A moment bootstrap for the t–J model on the square lattice of staggered dimers at n = 1/3

Spin-½ electrons move on an infinite two-dimensional lattice with sites A and B in each cell, and the operators c are projected so that no site is doubly occupied. Each cell's bonds, with the far end's cell offset in brackets, are of three types:
  α (dimers): A–B, with t = 1, J = 1
  β (between dimers): B–A(1,0), B–A(0,1), with t = 0.8, J = 0.64
  γ (between dimers): B–A(1,1), with t = 0.8, J = 0.64
Each site has four bonds.

  H = Σ_bonds [−t T_ij + J(S_i·S_j − (1/4) n_i n_j)],

with T_ij = Σ_σ (c†_iσ c_jσ + h.c.), n_i = n_i↑ + n_i↓ and S_i the spin at i. There are n = 1/3 electrons per site, or 2/3 per cell, and e is the ground-state energy per site. Which families of operators raise the lower bound on e most?

Bounds on e are rounded outwards (lower ones down, upper ones up). Gaps and percentages come from the rounded bounds.

For any operators O_a, the matrix ⟨O_a† O_b⟩ is positive semidefinite. The expectation values (moments) of a ground state averaged over the symmetries of H obey this. So the least energy of all symmetric moments that do, and that have the given density, is a lower bound, which a sum of squares certifies. Sites are named by position, so B10 is site B of cell (1,0). The equation of motion
  [c↑(A11), H] = −0.8 [c↑(B00) + c↑(B01) + c↑(B10)] − c↑(B11) − 0.16 [n(B00) + n(B01) + n(B10)] c↑(A11) + 0.32([S(B00) + S(B01) + S(B10)]·σ c(A11))↑ + 0.4 n(A11) [c↑(B00) + c↑(B01) + c↑(B10)] − 0.8(S(A11)·σ [c(B00) + c(B01) + c(B10)])↑ − 0.25 n(B11) c↑(A11) + 0.5(S(B11)·σ c(A11))↑ + 0.5 n(A11) c↑(B11) − (S(A11)·σ c(B11))↑
suggests which O to try, with σ the Pauli matrices.

Positive density matrices on single bonds, kept throughout, give e ≥ −1.1334. At that optimum the amplitudes g = ⟨c†_i↑ c_j↑⟩ around a site have Σg² = 4 × 0.1667² ≈ 0.111, within Pauli's limit ⟨n↑⟩(1 − ⟨n↑⟩) = 0.167 × 0.833 ≈ 0.139. Operators are taken from windows: those of radius 0 to 5, counted in bonds, around the sites B00 A11 hold 2, 8, 18, 32, 50 and 72 sites. Taking as O every c_i and c†_i in the largest window gives −0.9597. That optimum has Σg² = 0.123² + 2 × 0.121² + 0.122² ≈ 0.059. The site is empty, spin up or spin down with probabilities 0.667, 0.1665 and 0.1665, and Cauchy–Schwarz limits Σg² to 0.667 × 0.1665 ≈ 0.111. With windows of radius 0, 1, 2, 3 and 5 this bound is −1.1334, −1.0241, −0.9861, −0.9685 and −0.9597.

Upper bounds come from trial states. Uncorrelated sites, filled at random, have energy −73/1800. A Fermi sea with one fixed spin direction on each site (a net spin of 0.17 per site) gives e ≤ −0.6410. Separate strips holding 7/8 of the bonds, in matrix-product states of bond dimension 120, give e ≤ −0.7239. A gap is the distance from a lower bound to −0.7239, relative to the energy −73/1800 + 0.7239 ≈ 0.6833 gained over the uncorrelated sites.

Each round now tries every remaining family and keeps the best. One-site operators fill the window of radius 2, and the others that of radius 1, which has 9 bonds. Here a pair i, j is a bond; a triple i, j, k is any three connected sites; l is two bonds from i; ñ_i = n_i − 2/3. Adjoints and all spin components are included. The 5-site ρ is the density matrix of the sites A00 B00 A01 B01 A11. A ground state also has ⟨[H, O]⟩ = 0, which is tried for number-conserving O of low degree whose equation needs no new moments. Trials above a size limit were skipped. Each entry is the rise of the rounded lower bound, in percent of the distance 0.2358 from −0.9597 to the upper bound, and 0 stands for anything under 0.05.
family | new moments at first | round 1 | round 2 | round 3 | round 4
{n_i, S_i, c†_i c_j} | 128 | 8.8 | 3.8 | 0.1 | 0
c_i c_j | 24 | 0 | 0 | 0 | 0
ñ_i c_j | 203 | 6.3 | 6.3 | kept | kept
S_i c_j | 230 | 47.7 | kept | kept | kept
S_i S_j | 28 | 0 | 0 | 0 | 0
ñ_i ñ_j c_k | 869 | 0 | 1.4 | 1.3 | not tried
c†_i c_l | 70 | 0 | 0 | 0 | 0
c_i c_l | 48 | 0 | 0 | 0 | 0
ñ_i c_l | 353 | 0.4 | 0.2 | 0.6 | 0.6
5-site ρ | 509 | 34.6 | 5.6 | 1.4 | kept
⟨[H, O]⟩ = 0 | 0 | no equations | no equations | 0 | 0.1
Once S_i c_j is in, the gain from ñ_i ñ_j c_k grows from 0% to 1.4%. Most of what 5-site ρ offered in round 1 is also supplied by S_i c_j.

In the ladder each row adds to those above it. The last columns are some uncertified means at one optimum. Sums and limits use their unrounded values.
added | moments | largest matrix | seconds for this solve alone | lower bound | gap | T_ij on α | S_i·S_j on α | T_ij on β | S_i·S_j on β | T_ij on γ | Σg² | its Cauchy–Schwarz limit
bonds only | 10 | 2 | <0.1 | −1.1334 | 60% | 0.667 | 0.000 | 0.667 | 0.000 | 0.667 | 0.111 | 0.111
c_i | 108 | 72 | 0.2 | −0.9597 | 35% | 0.494 | −0.065 | 0.485 | −0.068 | 0.486 | 0.059 | 0.111
S_i c_j | 338 | 90 | 0.5 | −0.8472 | 18% | 0.466 | −0.039 | 0.432 | −0.043 | 0.424 | 0.048 | 0.111
ñ_i c_j | 580 | 108 | 1 | −0.8323 | 16% | 0.463 | −0.036 | 0.431 | −0.039 | 0.438 | 0.049 | 0.111
5-site ρ | 996 | 108 | 2 | −0.8289 | 15% | 0.462 | −0.032 | 0.437 | −0.037 | 0.434 | 0.049 | 0.111
ñ_i c_l | 1372 | 132 | 4 | −0.8276 | 15% | 0.462 | −0.031 | 0.436 | −0.036 | 0.435 | 0.049 | 0.111

From the bound −0.8276 after round 4, leaving out c_i costs 0.0965; S_i c_j costs 0.0277; ñ_i c_j costs 0.0055; 5-site ρ costs 0.0034; ñ_i c_l costs 0.0013.

The gap 0.1037 of the best bound splits among the terms of H by the difference of their uncertified means:
term | coefficient per site | mean in the bound | in the best trial state | part of the gap
T_ij on α bonds | −0.5 | 0.462 | 0.455 | 0.004
T_ij on β bonds | −0.8 | 0.436 | 0.331 | 0.084
S_i·S_j on β bonds | 0.64 | −0.036 | −0.023 | 0.008
n_i n_j on β bonds | −0.16 | 0.072 | 0.085 | −0.002
T_ij on γ bonds | −0.4 | 0.435 | 0.409 | 0.010
Four smaller terms, not listed, make up 0.0001.

Result: −0.8276 ≤ e ≤ −0.7239, a gap of 15%. The best mean-field energy found, −0.6410, is too high by 0.0829 to 0.1866.